The mean repulsion in the lowest ⁴S° level of Si¹¹⁺, from bounds on energies

Si¹¹⁺ has three electrons around a clamped point nucleus of charge Z = 14. In the continuum, H = Σᵢ(pᵢ²/2 − 14/rᵢ) + Σᵢ<ⱼ 1/rᵢⱼ hartree. The sector ⁴S° has spin 3/2, L = 0 and odd parity, with multiplets at E₁ ≤ E₂ ≤ …. Enclose the mean of A = Σᵢ<ⱼ 1/rᵢⱼ in the exact state at E₁.

Bounds are rounded outwards (lower ones down, upper ones up), with the last percentage rounded down. Widths and that percentage come from the printed numbers.

Let E(s) be the lowest ⁴S° level of H + sA. Using the exact state as a trial function for it gives E(s) ≤ E₁ + s⟨A⟩. So an upper bound on E₁ and a lower bound on E(s) confine ⟨A⟩, from below if s > 0 and from above if s < 0. With 300 Gaussians exp(−Σ aᵢⱼ rᵢ·rⱼ) times u·(v × w), with u, v and w linear in the rᵢ, projected on ⁴S°, E₁ ≤ −66.81517677. That state has ⟨A⟩ = 6.4794, which isn't a bound. A separate calculation gives E₁ ≥ −66.816 and E₂ ≥ −55.080.

The free step is s = −1, where the sector begins with 2p³ at −73.5. It gives ⟨A⟩ ≤ 6.685. For comparison, unscreened orbitals (2p³) have, in Slater integrals, 3F⁰(2p,2p) − 3F²(2p,2p)/5 = (279/512 − 27/512)Z ≈ 0.4922Z = 6.891.

Smaller steps need Temple's inequality, and so a lower bound ρ on the second level of H + sA. For s > 0, A ≥ 0 lets ρ stay at −55.080. For s < 0, H + sA = (1 − |s|)H + |s|(H − A), so ρ = −55.080(1 − |s|) − 73.5|s| will do. We reoptimize the Gaussians for each s, and use the form of the inequality that weights the residual by inverse kinetic energy, in ball arithmetic. The sixth column is the width of E(s)'s enclosure divided by the size of s.
s | ρ | E(s) ≤ | E(s) ≥ | ⟨A⟩ | width per step | seconds
−0.3 | −60.606 | −68.77746056 | −68.77746283 | ≤ 6.5410 | 7.6×10⁻⁶ | 20
−0.1 | −56.922 | −67.46516684 | −67.46516850 | ≤ 6.5000 | 1.7×10⁻⁵ | 19
−0.03 | −55.633 | −67.00974300 | −67.00974450 | ≤ 6.48560 | 5.0×10⁻⁵ | 18
−0.01 | −55.265 | −66.87999115 | −66.87999269 | ≤ 6.48160 | 1.5×10⁻⁴ | 16
0.01 | −55.080 | −66.75040340 | −66.75040492 | ≥ 6.47718 | 1.5×10⁻⁴ | 19
0.03 | −55.080 | −66.62097973 | −66.62098127 | ≥ 6.47318 | 5.1×10⁻⁵ | 18
0.1 | −55.080 | −66.16928877 | −66.16929023 | ≥ 6.4588 | 1.5×10⁻⁵ | 22
0.3 | −55.080 | −64.88981219 | −64.88981372 | ≥ 6.4178 | 5.1×10⁻⁶ | 23

The best steps are 0.01 and −0.01, so 6.47718 ≤ ⟨A⟩ ≤ 6.48160, a width of 0.068% of 6.4794. At s = 0 the same inequality gives E₁ ≥ −66.81517828, a width of only 1.5×10⁻⁶. The upper bounds at s = 0 and ±0.3 bend as −0.21s², so a step costs about 0.21|s| + 1.5×10⁻⁶/|s|. That is least at |s| = 0.0027, where the two sides add up to 0.0022, against the actual 0.0044.

With −66.81517828 ≤ E₁ ≤ −66.81517677, the virial theorem 2E₁ = ⟨A⟩ − 14⟨Σ1/rᵢ⟩ puts ⟨Σ1/rᵢ⟩ in [10.00768, 10.00800], against 10.50 without repulsion. By Jensen's inequality the mean distance between two electrons is at least 3/6.48160 ≥ 0.462, and the trial state's is 0.549. The unscreened 6.891 is at least 6.3% too high.